Casimir bounds for Mn₄ as a triangle with a dangling site

All 4 sites are Mn³⁺ (s = 2). H = Σ J Sᵢ·Sⱼ over 4 bonds (model values, cm⁻¹):
J = 20 on 1–3, 2–3
J = −8 on 1–2, 3–4
Bound E₀, the lowest of its 625 energies, by splitting H into solvable pieces.

Bounds are rounded outwards (lower ones down, upper ones up). Gaps come from the printed bounds.

If H is a sum of pieces, E₀ is at least the sum of their lowest eigenvalues. S(A) sums the spins on the sites A, so S(A)² = Σ s(s+1) + 2Σ Sᵢ·Sⱼ. Two such spins of sizes a and b, coupled to c (written a ⊗ b → c), have S(A)·S(B) = [c(c+1) − a(a+1) − b(b+1)]/2.

Minimizing each bond, E₀ ≥ −2×8×2×2 − 2×20×2×(2 + 1) = −304. That would need S₃·S(1,2) = −2×6 = −12, below its minimum −10.

A star is a site with some of its neighbours. A linear program shares the couplings among stars:
  20 S₃·S(1,2) ≥ −20×2×(4 + 1) = −200
  −8 S₁·S₂ ≥ −8×2×2 = −32
  −8 S₃·S₄ ≥ −8×2×2 = −32
So E₀ ≥ −200 − 32 − 32 = −264.

Any state's mean energy bounds E₀ from above. A collinear state with 3, 4 down satisfies every bond and gives −2×80 − 2×32 = −224. In a coupled state Sᵢ acts as gᵢS(A) (projection theorem), with g = 1 at first. Joining A to B adds the energy K times the product S(A)·S(B), where K = Σ J gᵢgⱼ over the bonds between them:
  Align S(1,2) to 4: g = 1/2, inner bonds −8×4 = −32.
  Align S(3,4) to 4: g = 1/2, inner bonds −8×4 = −32.
  S(1,2) with S(3,4), 4 ⊗ 4 → 0: product (0 − 20 − 20)/2 = −20, K = 2×20×(1/2)×(1/2) = 10, energy −200.
So E₀ ≤ −2×32 − 200 = −264, with S = 0.

method | certified E₀ | relative gap to −264.00
4 bonds | ≥ −304.00 | 15%
+ 6 stars | ≥ −264.00 | 0
SDP, ⟨O†O⟩ ≥ 0 for O linear in the spins (4 moments, <0.1 s) | ≥ −336.01 | 27%
SDP, O quadratic (17 moments, <0.1 s) | ≥ −264.001 | <0.001%
collinear | ≤ −224.00 | 15%
coupled | ≤ −264.00 | 0

The bounds meet: E₀ = −264 cm⁻¹ exactly, and the coupled state minimizes every piece of the last split at once.